Ground-state bootstrap of a double well coupled to two harmonic modes

On the whole of ℝ³, with ħ = 1, H = ½(p_x² + p_y² + p_z²) + V and
  V = 0.5(x² − 2)² + 2(y − x)² + (z − x²/2)².
Bound the ground energy E₀ on both sides.

Bounds, including derived ones, are rounded outwards (lower ones down, upper ones up). Widths and growth factors come from the printed numbers, and keep two significant digits.

Expanded, V = 0.75x⁴ − x²z − 4xy + 2y² + z² + 2. The ground state is invariant under (x, y) → (−x, −y). The partial derivatives of V are
  V_x = 3x³ − 2xz − 4y
  V_y = −4x + 4y
  V_z = −x² + 2z
Stationarity, ⟨[H, O]⟩ = 0, gives
  O = xp_x: ⟨p_x²⟩ = 3⟨x⁴⟩ − 2⟨x²z⟩ − 4⟨xy⟩
  O = yp_y: ⟨p_y²⟩ = −4⟨xy⟩ + 4⟨y²⟩
  O = zp_z: ⟨p_z²⟩ = −⟨x²z⟩ + 2⟨z²⟩
  O = p_z: −⟨x²⟩ + 2⟨z⟩ = 0
  O = xp_y − yp_x: −3⟨x³y⟩ + 2⟨xyz⟩ − 4⟨x²⟩ + 4⟨xy⟩ + 4⟨y²⟩ = 0
So E₀ = ⟨ε⟩, with ε = 2.25x⁴ − 2.5x²z − 8xy + 4y² + 2z² + 2.

Every state has ⟨O†O⟩ ≥ 0, and the ground state also has ⟨O†[H, O]⟩ ≥ 0, as O cannot lower its energy. For O = ∂_x + W, with a polynomial W, these are ⟨P⟩ ≥ 0 and ⟨N⟩ ≥ 0, where
  P = xV_x + W² − W_x, N = ½V_xx − 2WV_x + 0.5|∇W|², and likewise in the other variables.

From below:
  O = ∂_x + 1.5x − 1.3y: P₁ = 3x⁴ − 2x²z + 2.25x² − 7.9xy + 1.69y² − 1.5
  O = ∂_y − 1.3x + 1.4y: P₂ = 1.69x² − 7.64xy + 5.96y² − 1.4
  O = ∂_z + 1.4z − 0.7x²: P₃ = 0.49x⁴ − 2.96x²z + 3.96z² − 1.4
  ε − 0.5P₁ − 0.5P₂ − 0.5P₃ = 0.505x⁴ − 0.02x²z − 1.97x² − 0.23xy + 0.175y² + 0.02z² + 4.15
This equals 2 + Σ vᵀGv, where the positive pivots of G's Gaussian elimination show that it is a sum of squares:
  v = (z, x², 1), G = [0.02, −0.01, 0; −0.01, 0.505, −1.025; 0, −1.025, 2.15], pivots ≈ 0.020, 0.50, 0.049
  v = (y, x), G = [0.175, −0.115; −0.115, 0.08], pivots ≈ 0.18, 0.0044
Hence E₀ ≥ 2.

Give weight 1 to x and weight 2 to y, z and each momentum. Both conditions, for all O up to a total weight, and stationarity, for products of two such O, form a semidefinite program in the moments. Its least and greatest ⟨H⟩ bound E₀, and its duals are checked exactly. The width between the bounds is relative to the zero-point energy, E₀ − min V ≈ 3.31.

constraints | free moments | lower | upper | width | seconds
⟨V⟩ with position moments only | 7 | 0 | none | — | 0.01
weight 2, without ⟨O†[H, O]⟩ ≥ 0 | 6 | 2.15 | none | — | 0.01
weight 2 (8 operators) | 6 | 2.15 | 3.79 | 0.50 | 0.02
weight 3 (14 operators) | 15 | 3.16 | 3.70 | 0.16 | 0.04
weight 4 (35 operators) | 33 | 3.3057 | 3.344 | 0.012 | 0.2
weight 5 (56 operators) | 71 | 3.306926 | 3.3124 | 0.0017 | 1
weight 6 (112 operators) | 117 | 3.30701667 | 3.30701720 | 1.6×10⁻⁷ | 14

Trial states give E₀ ≤ 3.59 (Hartree product) and E₀ ≤ 3.30701711 (34 oscillator states a variable). The bootstrap's upper bound passes the first at weight 4.

With constraints left out at weight 5, each bound's distance from the opposite end of the best interval, [3.30701667, 3.30701711], grows by the factor in brackets:

restriction | lower | upper
momenta appear in no product | 3.03 (×3000) | 3.73 (×79)
no O above weight 2 mixes three variables | 3.30690 (×1.3) | 3.3149 (×1.5)
⟨O†O⟩ only without momenta | 3.3053 (×19) | 3.330 (×4.3)
⟨O†O⟩ only to weight 4 | 3.30669 (×3.6) | 3.324 (×3.2)
no O of weight 5 acts on x | 3.3057 (×14) | 3.344 (×6.9)

The same constraints bound other means. The further columns are uncertified.

mean of | certified at weight 5 | a loose optimum at weight 2, without ⟨O†[H, O]⟩ ≥ 0 | Hartree product state
z | [0.6830, 0.6905] | 1.01 | 0.79
x² | [1.366, 1.381] | 2.017 | 1.57
y² | [1.449, 1.469] | 2.03 | 1.67
z² | [0.9023, 0.9123] | 1.37 | 0.97
xy | [1.239, 1.258] | 1.85 | 1.42
y²z² | [1.582, 1.615] | not fixed | 1.63
x²z² | [1.551, 1.580] | not fixed | 1.53
x⁴ | [2.889, 2.933] | 4.067 | 3.30
p_x² | [1.406, 1.427] | 0.74 | 1.73

The loose optimum has ⟨x⁴⟩/⟨x²⟩² = 1.00, as if |x| took a single value, while the true ratio is in [1.514, 1.572]. The covariance of x and y is in [1.239, 1.258], so they are correlated. O = x + 0.54y + 0.1xz − 0.13x³ has zero mean, ⟨O[H, O]⟩ ≤ 0.3676 and ⟨O²⟩ ≥ 2.4482, so E₁ − E₀ ≤ 0.151 (diagonalization gives 0.096).